Building the Kantorovich potential of three dipoles on 10 sites of a square lattice

A finite lattice model has three dipoles, at most one per site. The sites are A (0,0), B (1,0), C (2,0), D (0,1), E (1,1), F (2,1), G (1,2), H (2,2), J (3,2), K (4,2):

  A B C
  D E F
    G H J K

The dipolar pair energy 216/r³ is rounded to w = 216, 76, 27, 19, 10, 8, 7, 5, 3, 2 at squared distances r² = 1, 2, 4, 5, 8, 9, 10, 13, 17, 20. The mean occupations are ρ = A 0.1, B 0.3, C 0.3, D 0.2, E 0.5, F 0.6, G 0.3, H 0.4, J 0.2, K 0.1. A plan is a mixture of configurations (lists of occupied sites) with these means, and V is the least mean repulsion of any plan. No quantum state with these occupations has less.

The pair energies are
    B   C   D   E   F   G   H   J   K
A 216  27 216  76  19  19  10   5   2
B     216  76 216  76  27  19  10   5
C          19  76 216  19  27  19  10
D             216  27  76  19   7   3
E                 216 216  76  19   7
F                      76 216  76  19
G                         216  27   8
H                             216  27
J                                 216

Given any potential u on the sites, call a configuration's repulsion minus its sum of u its net energy. If c is the lowest of the 120 net energies, averaging gives V ≥ c + Σ u_i ρ_i. Start from the Hartree potential Σ_{j≠i} w_ij ρ_j, rounded: u = A 176, B 273, C 260, D 206, E 368, F 329, G 277, H 297, J 182, K 77. The lowest is CEH, with c = 179 − 260 − 368 − 297 = −746, so V ≥ −746 + 846.1 = 100.1.

If every lowest configuration has at most k dipoles in a set S, but ρ(S) > k, raising u on S by δ gains δ(ρ(S) − k), until a fuller configuration ties. Each step scans many sets for an S with a large gain. It lists the configurations that are lowest, then one that ties with them soonest and its present net energy.
1. S = DFJK has ρ = 1.1 but gets none from CEH. BFG has 1 there, at 179 − 273 − 329 − 277 = −700, so δ = 46. Now u = (176, 273, 260, 252, 368, 375, 277, 297, 228, 123), c = −746, V ≥ 150.7.
2. S = AEFK has ρ = 1.3 but gets 1 from BFG, CEH. AFG has 2 there, at 114 − 176 − 375 − 277 = −714, so δ = 32. Now u = (208, 273, 260, 252, 400, 407, 277, 297, 228, 155), c = −778, V ≥ 160.3.
3. S = ABEFHJK has ρ = 2.2 but gets 2 from AFG, BFG, CEH. BFJ has 3 there, at 162 − 273 − 407 − 228 = −746, so δ = 32. Now u = (240, 305, 260, 252, 432, 439, 277, 329, 260, 187), c = −842, V ≥ 166.7.
4. S = EF has ρ = 1.1 but gets 1 from AFG, BFG, BFJ, CEH. EFJ has 2 there, at 311 − 432 − 439 − 260 = −820, so δ = 22. Now u = (240, 305, 260, 252, 454, 461, 277, 329, 260, 187), c = −864, V ≥ 168.9.
5. S = ABDEK has ρ = 1.2 but gets 1 from AFG, BFG, BFJ, CEH, EFJ. AEH has 2 there, at 162 − 240 − 454 − 329 = −861, so δ = 3. Now u = (243, 308, 260, 255, 457, 461, 277, 329, 260, 190), c = −867, V ≥ 169.5.
6. S = DK has ρ = 0.3 but gets none from AEH, AFG, BFG, BFJ, CEH, EFJ. DFJ has 1 there, at 110 − 255 − 461 − 260 = −866, so δ = 1. Now u = (243, 308, 260, 256, 457, 461, 277, 329, 260, 191), c = −867, V ≥ 169.8.

The lowest configurations can now be mixed into ρ, and such a plan attains the bound:
probability | configuration | repulsion | sum of u
0.3 | BFG | 76 + 27 + 76 = 179 | 1046
0.3 | CEH | 76 + 27 + 76 = 179 | 1046
0.2 | DFJ | 27 + 7 + 76 = 110 | 977
0.1 | AEH | 76 + 10 + 76 = 162 | 1029
0.1 | EFK | 216 + 7 + 19 = 242 | 1109
Hence V = 0.3·179 + 0.3·179 + 0.2·110 + 0.1·162 + 0.1·242 = 169.8, which is 253.34 below the mean field, Σ_{i<j} w_ij ρ_i ρ_j = 423.14. Relative to that 253.34, the gap was 28% initially, 7.5% after step 1, 1.2% after step 3 and 0.12% after step 5.